Moment hierarchy for a compass-type model on a bond-depleted face-centred cubic lattice, K = (−1, −1)

Spins 1/2 with Pauli matrices σ = (X, Y, Z) sit on an infinite face-centred cubic lattice with 1/6 of its bonds removed. Its 3D cell has two sites (A, B), and B(0,0,−1) is B shifted by (0,0,−1) cells. Each cell's ten bonds form two symmetry classes:
class 1, K₁ = −1: x-bonds A–B(0,0,−1), A–B(−1,0,−1), A–B(0,−1,−1), A–B(−1,−1,−1); y-bonds A–B, A–B(−1,0,0), A–B(0,−1,0), A–B(−1,−1,0) (making a connected net)
class 2, K₂ = −1: z-bonds A–A(1,0,0), A–A(0,1,0) (making sheets)
H = Σ K σᵞᵢσᵞⱼ counts each bond once. Here γ is the bond's own axis. Bound the ground-state energy per site, e.

Bounds and proved ranges are rounded outwards (lower ends down, upper ends up), and a tiny safety margin can shift even round values. Gaps and percentages come from the printed numbers.

Let k₁, k₂ be the means of ⟨σᵞσᵞ⟩ over each class. Then e = −4k₁ − k₂. A symmetry that permutes the bonds' axes permutes X, Y and Z with them, by a rotation that includes time reversal if the permutation is odd. Squares give a first bound. Products are symmetrized, so that anticommuting strings cancel, and a string outside H is bounded by ±1.
Call A site 0 and B(0,0,−1), B(−1,0,−1), B(0,−1,−1), B(−1,−1,−1), B, B(−1,0,0), B(0,−1,0), B(−1,−1,0), A(1,0,0), A(−1,0,0), A(0,1,0), A(0,−1,0) sites 1 to 12, with T₁ = X₀X₁+X₀X₂+X₀X₃+X₀X₄+Y₀Y₅+Y₀Y₆+Y₀Y₇+Y₀Y₈ and T₂ = Z₀Z₉+Z₀Z₁₀+Z₀Z₁₁+Z₀Z₁₂. For V = −6 + T₁ + 0.5 T₂,
  0 ≤ V² = 36 − 12T₁ − 6T₂ + T₁² + T₁T₂ + 0.25 T₂².
On average T₁ = 8k₁, T₂ = 4k₂, T₁² ≤ 32, T₁T₂ = 0 and T₂² ≤ 16, so −96k₁ − 24k₂ ≥ −72.
Multiplying by 1/24 gives e ≥ −3.0000.

Any state bounds e from above. These repeat a unit along the given cell vectors, perhaps with commuting or disjoint gates on top, so that interval arithmetic can evaluate them on the infinite lattice.
optimized unit | repeated by | e ≤
two unentangled spins | (1,0,0) (0,1,0) (0,0,1) | −2 + 10⁻⁶
two spins with 10 commuting gates exp(−iθSᶻSᶻ), one a bond, in local axes | (1,0,0) (0,1,0) (0,0,1) | −2.1718
one 16-site cluster | (2,−1,1) (1,2,0) (1,−1,−1) | −2.0903
one 16-site cluster joined by four 4-site gates | (2,0,−1) (1,1,1) (0,2,−1) | −2.1409

The matrix ⟨P†Q⟩ over any list of operators is positive semidefinite in every state. A ground state averaged over symmetries keeps its energy, so entries can be equated under translations and 16 point operations, and many vanish or coincide by spin symmetries and time reversal. Optimizing over the remaining entries, or moments, is a semidefinite program, whose dual certificate is verified in interval arithmetic. Lists are centred on A and B, with 1 included, and reach is the sum of an operator's sites' distances from the centre, in bonds. For example, with A, B(0,0,−1), B, A(1,0,0) as sites 0 to 3, the matrix's real part includes
P \ Q | X₀ | X₁ | iY₀Z₃ | iZ₀Y₂
X₀ | 1 | k₁ | −k₂ | k₁
X₁ | k₁ | 1 | 0 | 0
iY₀Z₃ | −k₂ | 0 | 1 | 0
iZ₀Y₂ | k₁ | 0 | 0 | 1

rung | operators added (how many at each centre) | moments | e ≥ | relative gap to −2.1718 | uncertified k₁, k₂ | seconds
1 | X, Y, Z to reach 1 (39+27); H's own bond strings to reach 1 (12+8) | 12 | −3.0001 | 38% | 0.67, 0.33 | <0.1
2 | X, Y, Z to reach 3 (441+429); H's own bond strings to reach 2 (28+16) | 95 | −3.0001 | 38% | 0.67, 0.33 | 0.2
3 | other Pauli strings on bonds to reach 2 (224+128) | 220 | −2.2894 | 5.4% | 0.49, 0.32 | 0.4
4 | products of spins two steps apart to reach 2 (828+558) | 1276 | −2.2400 | 3.1% | 0.50, 0.25 | 3
5 | H's own bond strings to reach 3 (96+88); other Pauli strings on bonds to reach 4 (1472+1280) | 4016 | −2.2368 | 3.0% | 0.50, 0.24 | 45
Three-spin products live on connected triples.

Starting from rung 4's −2.2400, each group of operators is either dropped or extended by one shell, and the extensions' gains were used to choose rung 5:
operators | e ≥ if dropped | next reach (how many) | moments | e ≥ if extended
X, Y, Z | −2.2554 | not run | – | –
H's own bond strings | −2.2400 | 3 (96+88) | 1701 | −2.2400
other Pauli strings on bonds | −2.3107 | 3 (768+704) | 2212 | −2.2372
products of spins two steps apart | −2.2894 | not run | – | –
three-spin products | absent | 2 (1782+756) | 2726 | −2.2395
Dropping other Pauli strings on bonds costs most, 0.0707 or 104% of that rung's gap. Of the extensions that were run, that of other Pauli strings on bonds gains most, 0.0028 or 4.1% of that rung's gap.

Rung 5 raises the −3.0000 worked out above to −2.2368, with a separate certificate that isn't printed. So −2.2368 ≤ e ≤ −2.1718, which is 0.1718 to 0.2368 below the unentangled state's −2. Minimizing and maximizing a mean under rung 4 and e ≤ −2.1718 bounds it too.
symmetry-averaged mean | rung 5, uncertified | best trial state | proved range
k₁ | 0.499 | 0.518 | 0.413 to 0.548
k₂ | 0.241 | 0.099 | −0.017 to 0.517

At other values of K₂, rung 4 and a state with commuting gates, its repeating unit and angles chosen afresh for each row, give these bounds, beside the rung's uncertified means:
K₂ | e ≥ | e ≤ | relative gap | k₁ | k₂
−1.75 | −2.5671 | −2.4426 | 5.1% | 0.38 | 0.59
−1.5 | −2.4308 | −2.3023 | 5.6% | 0.42 | 0.50
−1.25 | −2.3201 | −2.2061 | 5.2% | 0.46 | 0.39
−0.75 | −2.2030 | −2.1506 | 2.4% | 0.54 | 0.08
−0.5 | −2.1894 | −2.1380 | 2.4% | 0.54 | 0.03
0 | −2.1892 | −2.1257 | 3.0% | 0.55 | −0.03